Weighted Anderson clusters for a spin-(½, 1, 1) Heisenberg strip with three sites and one pentagon per cell

Each cell n ∈ ℤ has spins aₙ, bₙ and cₙ of lengths ½, 1 and 1 (ħ = 1), and

H = Σₙ [1.5 (aₙ·cₙ + bₙ·aₙ₊₁ + aₙ·aₙ₊₁) + cₙ·bₙ₊₁].

Bound the ground-state energy per cell, e, by sharing each coupling among its copies in a finite cluster, equally and then optimally.

Gaps come from the printed, rounded bounds.

If the translates of K add up to H, then e is at least K's lowest level. All bounds are verified and rounded outwards. On the consecutive sites a₁, b₁, c₁, a₂, b₂ (written a₁…b₂), equal shares give

K = (3/2) (a₁·c₁ + b₁·a₂ + a₁·a₂) + c₁·b₂.

The sectors of K begin at −4.394 for total spin 0 (4 multiplets), −4.646 for 1 (9), −3.066 for 2 (8), −0.728 for 3 (4) and 2.875 for 4 (1). So e ≥ −4.646.

On a₁…a₃, equal shares give

K = (3/4) (a₁·c₁ + a₂·c₂ + b₁·a₂ + b₂·a₃ + a₁·a₂ + a₂·a₃) + c₁·b₂.

The lowest sectors of K begin at −3.752 for total spin ½ (30 multiplets), −4.120 for 3/2 (42), −3.750 for 5/2 (34) and −2.273 for 7/2 (18). So e ≥ −4.120.

The lowest multiplet has ⟨a₁·c₁⟩ = −0.92 and ⟨a₂·c₂⟩ = −0.74; ⟨b₁·a₂⟩ = −0.74 and ⟨b₂·a₃⟩ = −0.92. To first order, moving part of a positive coupling to a copy with a higher mean raises the level. Optimizing and rounding gives

K = 0.45 a₁·c₁ + 1.05 a₂·c₂ + 1.05 b₁·a₂ + 0.45 b₂·a₃ + 0.75 a₁·a₂ + 0.75 a₂·a₃ + c₁·b₂.

The lowest sectors of K begin at −3.511 for total spin ½, −4.0313 for 3/2, −4.008 for 5/2 and −2.739 for 7/2. So e ≥ −4.032. This cluster's −4.029 in the table below uses the shares before rounding.

Matrix-product states of bond dimension χ give e ≤ −3.027 (χ = 2), −3.589 (χ = 4), −3.665 (χ = 8), −3.712 (χ = 16), −3.726 (χ = 32) and −3.729 (χ = 48). For 8 of the 15 clusters tried, picked by their results, the table has the lower bound with equal shares, that level's total spin, and the bound with optimized shares. A gap is the distance to −3.729 as a fraction of |e| ≈ 3.729.

cluster | spins | states | equal shares | total spin | gap | optimized | gap | time
a₁…b₂ | 5 | 108 | −4.646 | 1 | 25% | −4.646 | 25% | 0.02 s
a₁…c₂ | 6 | 324 | −4.385 | 2 | 18% | −4.383 | 18% | 0.04 s
a₁…a₃ | 7 | 648 | −4.120 | 3/2 | 10% | −4.029 | 8.0% | 0.05 s
a₁…b₃ | 8 | 1944 | −4.247 | ½ | 14% | −4.002 | 7.3% | 0.2 s
c₁…a₄ | 8 | 1944 | −4.247 | ½ | 14% | −4.002 | 7.3% | 0.1 s
b₁…c₃ | 8 | 2916 | −4.271 | 0 | 15% | −4.215 | 13% | 0.1 s
a₁…c₃ | 9 | 5832 | −4.075 | ½ | 9.3% | −3.933 | 5.5% | 0.5 s
a₁…a₄ | 10 | 11664 | −3.987 | 2 | 6.9% | −3.881 | 4.1% | 0.8 s

So −3.881 ≤ e ≤ −3.729. The lower bound comes from the row a₁…a₄, whose shares are listed below. The cluster b₁…c₃, which cuts a₁·c₁, a₁·a₂, c₀·b₁ on the left and b₃·a₄, a₃·a₄, c₃·b₄ on the right, leaves an optimized gap of 0.486, which is 1.8 times the 0.273 of a₁…b₃, which cuts b₀·a₁, a₀·a₁, c₀·b₁ on the left and a₃·c₃, b₃·a₄, a₃·a₄ on the right. On a₁…b₃ optimizing gains 0.245. With the rest kept equal, reweighting aₙ·cₙ, bₙ·aₙ₊₁ and aₙ·aₙ₊₁ alone recovers 95% of the unrounded gain; cₙ·bₙ₊₁ alone, 52% (separate gains need not add up).

On a₁…a₄, the rounded shares below, listed from left to right, prove e ≥ −3.881. At the optimum, some state of the lowest level gives all copies of a term one mean. The means are uncertified.

term | copies' means at equal shares | new shares | common mean at the optimum | trial state
aₙ·cₙ | −0.81, −0.58, −0.79 | 0.26, 0.74, 0.5 | −0.695 | −0.677
bₙ·aₙ₊₁ | −0.79, −0.58, −0.81 | 0.5, 0.74, 0.26 | −0.695 | −0.677
aₙ·aₙ₊₁ | −0.22, 0.04, −0.22 | 0.35, 0.8, 0.35 | −0.109 | −0.077
cₙ·bₙ₊₁ | −1.60, −1.60 | 0.5, 0.5 | −1.632 | −1.582

With coupling J on cₙ·bₙ₊₁, the cluster a₁…a₃ has these rounded best shares. The upper bounds use χ ≤ 16.

J | equal-share bound | shares of aₙ·cₙ | bₙ·aₙ₊₁ | aₙ·aₙ₊₁ | e ≥ | e ≤
0.25 | −3.049 | 0.25, 1.25 | 1.25, 0.25 | 0.75, 0.75 | −2.834 | −2.599
0.5 | −3.391 | 0.3, 1.2 | 1.2, 0.3 | 0.75, 0.75 | −205/64 | −2.948
1.5 | −4.910 | 0.55, 0.95 | 0.95, 0.55 | 0.75, 0.75 | −4.887 | −4.518
2 | −5.754 | 0.75, 0.75 | 0.75, 0.75 | 0.75, 0.75 | −5.754 | −5.355